SU(4) electrons at fillings 1/3, 2/3 and 5/3 of the n = 1 Landau level, between two metal gates

Electrons with four degenerate flavours on the infinite plane are confined to the n = 1 Landau level, with ν particles per flux quantum. Lengths are in magnetic lengths ℓ, and energies in e²/ℓ. Metal planes lie at distance 1 on both sides. The pair potential is v(r) = Σⱼ (−1)ʲ/√(r² + 4j²), summed over all integers j, with transform v̂(k) = 2π tanh(k)/k. The level's form factor is F = 1 − (1/2)x, with x = k². We bound ε, the least interaction energy per particle less the uniform mean field, over all flavour states, in this projected model.

Bounds are rounded outwards: lower ones and their terms down, and upper ones (the trial states' energies) up. Gaps and percentages come from the printed numbers.

The guiding centres Rⱼ have a structure factor s = ⟨|Σⱼ exp(ik·Rⱼ)|²⟩/N ≥ 0, averaged over angles and without the mean density's peak. Write x = k² and [f] = ∫s f exp(−x/2) dx. A particle has on average aₘ = 2ν − 2(−1)ᵐ + [Lₘ] ≥ 0 partners of relative angular momentum m, with Laguerre's Lₘ(x). Swapping a pair's flavours gives −(−1)ᵐ, so the SU(4) generators' structure factor, also nonnegative, has moments [Lₘ]′ = 15/2 − (5/4)aₘ for even m and −15/2 + (3/4)aₘ for odd m. With U = (1 − (1/2)x)² v̂/(4π), ε = ε₀ + [U]/2, where ε₀ = −½∫U exp(−x/2) dx = −0.25385, rounded down. Since s ≥ 0, any W ≤ U has [W] ≤ [U], and any Y ≥ 0 has [Y] ≥ 0. A certificate is a W whose moment the constraints bound from below. Interval arithmetic proves each inequality for all x > 0.

ν = 1/3.
W = 0.097875L₀ + 0.0957L₂ + 0.0122L₃ = 0.205775 − 0.228x + 0.1323x²/2 − 0.0122x³/6 ≤ U
Y = 0.0001L₀ ≥ 0

x | 0.5 | 1 | 2.3 | 4 | 8.9 | 15
U | 0.2422 | 0.0952 | 0.0067 | 0.2410 | 1.985 | 5.450
W | 0.1081 | 0.0419 | 0.0066 | 0.2220 | 1.983 | 4.807
Y | 0.0001 | 0.0001 | 0.0001 | 0.0001 | 0.0001 | 0.0001

So [W] − [Y]′ = 0.362 − 0.41155ν + 0.098a₀ + 0.0957a₂ + 0.0122a₃, and ε ≥ −0.25385 + 0.11240 = −0.14145.

ν = 2/3.
W = 0.09L₀ + 0.088L₂ + 0.008L₃ = 0.186 − 0.2x + 0.112x²/2 − 0.008x³/6 ≤ U

x | 0.5 | 1 | 2.1 | 4 | 7 | 12.8
U | 0.2422 | 0.0952 | 0.0008 | 0.2410 | 1.169 | 4.069
W | 0.0998 | 0.0407 | 0.0006 | 0.1967 | 1.073 | 4.005

So [W] = 0.34 − 0.372ν + 0.09a₀ + 0.088a₂ + 0.008a₃, and ε ≥ −0.25385 + 0.04600 = −0.20785.

ν = 5/3. No short certificate was found that gains much.

Upper bounds come from Hartree–Fock states with full flavours and one partly filled. Uniform occupation f of a flavour gives its particles fε₀. Three crystals that converged poorly are left out.

State | ν = 1/3 | ν = 2/3 | ν = 5/3
uniform occupation | −0.0846 | −0.1692 | −0.2200
stripes | −0.1150 (period 4.8) | −0.1844 (period 4.8) | −0.2260 (period 4.8)
triangular Wigner crystal | −0.1167 | −0.1853 (of holes) | −0.2264 (of holes)
triangular crystal of 2-particle bubbles | −0.1151 | −0.1845 (of holes) | −0.2261 (of holes)

Optimized lower bounds follow, first from the pair constraints up to a given m, and last with one group of them left out.

Constraints | ν = 1/3 | ν = 2/3 | ν = 5/3 | Time
s ≥ 0 alone | −0.2539 | −0.2539 | −0.2539 | –
m ≤ 1 | −0.2539 | −0.2539 | −0.2539 | 0.03 s
m ≤ 3 | −0.1409 | −0.2071 | −0.2539 | 0.05 s
m ≤ 5 | −0.1406 | −0.2071 | −0.2539 | 0.09 s
m ≤ 7 | −0.1404 | −0.2070 | −0.2539 | 0.1 s
m ≤ 11 | −0.1400 | −0.2070 | −0.2539 | 0.2 s
m ≤ 15 | −0.1400 | −0.2070 | −0.2539 | 0.2 s
m ≤ 19 | −0.1400 | −0.2070 | −0.2539 | 0.2 s
m ≤ 18 without aₘ ≥ 0 | −0.2539 | −0.2539 | −0.2539 | –
m ≤ 19 without the flavour channel | −0.1400 | −0.2070 | −0.2539 | –

With gaps relative to the best trial energy:
At ν = 1/3, −0.1400 ≤ ε ≤ −0.1167 (20%); at maximal polarization, the pair constraints of the one partly filled flavour give ε ≥ −0.1396.
At ν = 2/3, −0.2070 ≤ ε ≤ −0.1853 (12%); at maximal polarization, the pair constraints of the one partly filled flavour give ε ≥ −0.1968.
At ν = 5/3, −0.2539 ≤ ε ≤ −0.2264 (12%); at maximal polarization, the pair constraints of the one partly filled flavour give ε ≥ −0.2310.

The first amplitudes at the relaxations' optima are uncertified, and 0 means under 0.0005. They're left out for ν = 5/3.

m | 0 | 1 | 2 | 3 | 4 | 5 | 6 | 7
pseudopotential Vₘ | 0.210 | 0.0696 | 0.143 | 0.0416 | 0.0176 | 0.00836 | 0.00428 | 0.00231
ν = 1/3: aₘ with pair constraints | 0 | 0.08 | 0 | 0 | 0 | 5.31 | 0.77 | 0
in the best trial state | 0 | 0.28 | 0 | 1.40 | 0 | 2.08 | 0 | 1.51
ν = 2/3: aₘ with pair constraints | 0 | 2.33 | 0 | 0 | 3.62 | 2.27 | 0 | 0
in the best trial state | 0 | 2.14 | 0 | 2.70 | 0 | 3.04 | 0 | 2.76